Four estimates tested against bounds for the Bose–Hubbard model on a square with a triangular roof

The bonds ⟨ij⟩ are 1–2, 1–4, 1–5, 2–3, 2–5, 3–4. N bosons have H = −Σ t(bᵢ†bⱼ + bⱼ†bᵢ) + Σ U nᵢ(nᵢ − 1)/2. On which side of the lowest eigenvalue E₀ do the usual estimates from three moments of a state φ fall?
  (a) N = 2; t = 1 on 1–2 and 3 elsewhere; U = −2 on sites 3, 4 and 6 elsewhere; φ is built from a configuration of lowest energy
  (b) N = 2; t = 1; U = 1; φ is built from a configuration of lowest energy

Bounds are rounded outwards (lower ones down, upper ones up), while estimates and Ritz values are rounded to the nearest. Percentages come from the rounded numbers as printed.

(a) Use the symmetric wavefunction ψ of the N positions, labelled by the sites' occupations. A hop from a site with n bosons then carries a factor n. No off-diagonal element is positive, so by Perron–Frobenius some ground state is nonnegative and has every symmetry. Up to the site permutation (1 2)(3 4), the amplitudes (with their weights) are ψ₁ on 20000 (2), ψ₂ on 11000 (2), ψ₃ on 10100 (4), ψ₄ on 10010 (4), ψ₅ on 10001 (4), ψ₆ on 00200 (2), ψ₇ on 00110 (2), ψ₈ on 00101 (4), ψ₉ on 00002 (1). The weight w counts the configurations that share an amplitude, times N!/Π nᵢ!. H is symmetric for the squared norm Σ wψ², and ⟨H⟩ = Σ wψ(Hψ)/Σ wψ². On the amplitudes, H acts as
  (Hψ)₁ = 6ψ₁ − 2ψ₂ − 6ψ₄ − 6ψ₅
  (Hψ)₂ = −2ψ₁ − 6ψ₃ − 6ψ₅
  (Hψ)₃ = −3ψ₂ − 4ψ₄ − 3ψ₇ − 3ψ₈
  (Hψ)₄ = −3ψ₁ − 4ψ₃ − 3ψ₆ − 3ψ₈
  (Hψ)₅ = −3ψ₁ − 3ψ₂ − ψ₅ − 3ψ₈ − 3ψ₉
  (Hψ)₆ = −6ψ₄ − 2ψ₆ − 6ψ₇
  (Hψ)₇ = −6ψ₃ − 6ψ₆
  (Hψ)₈ = −3ψ₃ − 3ψ₄ − 3ψ₅ − 3ψ₈
  (Hψ)₉ = −12ψ₅ + 6ψ₉

φ = (0, 0, 0, 0, 0, 1, 0, 0, 0) has Hφ = (0, 0, 0, −3, 0, −2, −6, 0, 0) and H²φ = (18, 0, 30, 6, 0, 58, 12, 9, 0). Its means of H, H² and H³ are −4/2, 116/2, −448/2, so its energy is η = −2, with variance σ² = 54 and third central moment κ = 108. In the span of φ and Hφ, the Ritz values are η + y ± √(y² + σ²) with y = κ/(2σ²), here −1 ± √(1 + 54) ≈ −8.416, 6.416, and φ's squared overlap with the lower state is p = [1 + y/√(y² + σ²)]/2 ≈ 0.567.

For any positive ψ, the lowest level is a weighted average of the entry-by-entry ratios Hψ/ψ, as the overlap of ψ with that nonnegative ground state shows. So the least ratio is a lower bound (Barta), while ⟨H⟩ is an upper bound. ψ = (23, 33, 34, 33, 27, 39, 35, 30, 18) gives Hψ = (−288, −412, −426, −412, −339, −486, −438, −372, −216), with ratios of about −12.52, −12.48, −12.53, −12.48, −12.56, −12.46, −12.51, −12.4, −12. The least gives E₀ ≥ −113/9 ≥ −12.5556, and ⟨H⟩ = (−13248 − 27192 − 57936 − 54384 − 36612 − 37908 − 30660 − 44640 − 3888)/(1058 + 2178 + 4624 + 4356 + 2916 + 3042 + 2450 + 3600 + 324) ≤ −12.4844.

Hence −12.5556 ≤ E₀ ≤ −12.4844, a gap of 0.68% of the trial energy's depth below the best unsymmetrized configuration (at −2). Numerically (uncertified) E₀ ≈ −12.4847, so the lower bound has over 99% of the slack.

Set against that enclosure, the estimates from φ (with the Ritz values and p unrounded) are
  Weinstein, η − σ: −9.348, above E₀
  Temple, η − σ²/(β − η) with the upper Ritz value for β: −8.416, above E₀
  Davidson, which multiplies the lower Ritz value's gain on η by 2 − p: −11.192, above E₀
  connected moments, η − σ⁴/κ: −29.000, below E₀
Temple's formula has returned the lower Ritz value, an upper bound: it needs a β that is at most the second level. Weinstein's interval η ± σ always holds some level, but here not the lowest.

(b) Now
  (Hψ)₁ = ψ₁ − 2ψ₂ − 2ψ₄ − 2ψ₅
  (Hψ)₂ = −2ψ₁ − 2ψ₃ − 2ψ₅
  (Hψ)₃ = −ψ₂ − 2ψ₄ − ψ₇ − ψ₈
  (Hψ)₄ = −ψ₁ − 2ψ₃ − ψ₆ − ψ₈
  (Hψ)₅ = −ψ₁ − ψ₂ − ψ₅ − ψ₈ − ψ₉
  (Hψ)₆ = −2ψ₄ + ψ₆ − 2ψ₇
  (Hψ)₇ = −2ψ₃ − 2ψ₆
  (Hψ)₈ = −ψ₃ − ψ₄ − ψ₅ − ψ₈
  (Hψ)₉ = −4ψ₅ + ψ₉

φ = (0, 1, 0, 0, 0, 0, 0, 0, 0) has Hφ = (−2, 0, −1, 0, −1, 0, 0, 0, 0) and H²φ = (0, 8, 0, 4, 3, 0, 2, 2, 4). Its means of H, H² and H³ are 0/2, 16/2, −12/2, so η = 0, with σ² = 8 and κ = −6. The Ritz values are −3/8 ± √(9/64 + 8) ≈ −3.228, 2.478, and p ≈ 0.434.

ψ = (51, 59, 43, 41, 47, 24, 28, 35, 33) gives Hψ = (−243, −282, −204, −196, −225, −114, −134, −166, −155), with ratios of about −4.76, −4.78, −4.74, −4.78, −4.79, −4.75, −4.79, −4.74, −4.70. The least gives E₀ ≥ −225/47 ≥ −4.7873, and ⟨H⟩ = (−24786 − 33276 − 35088 − 32144 − 42300 − 5472 − 7504 − 23240 − 5115)/(5202 + 6962 + 7396 + 6724 + 8836 + 1152 + 1568 + 4900 + 1089) ≤ −4.7668.

Hence −4.7873 ≤ E₀ ≤ −4.7668, a gap of 0.43% of the trial energy's depth below the best unsymmetrized configuration (at 0). Numerically E₀ ≈ −4.7669, so the lower bound has over 99% of the slack.

Set against that enclosure, the estimates from φ (with the Ritz values and p unrounded) are
  Weinstein: −2.828, above E₀
  Temple: −3.228, above E₀
  Davidson: −5.054, below E₀
  connected moments: 10.667, above E₀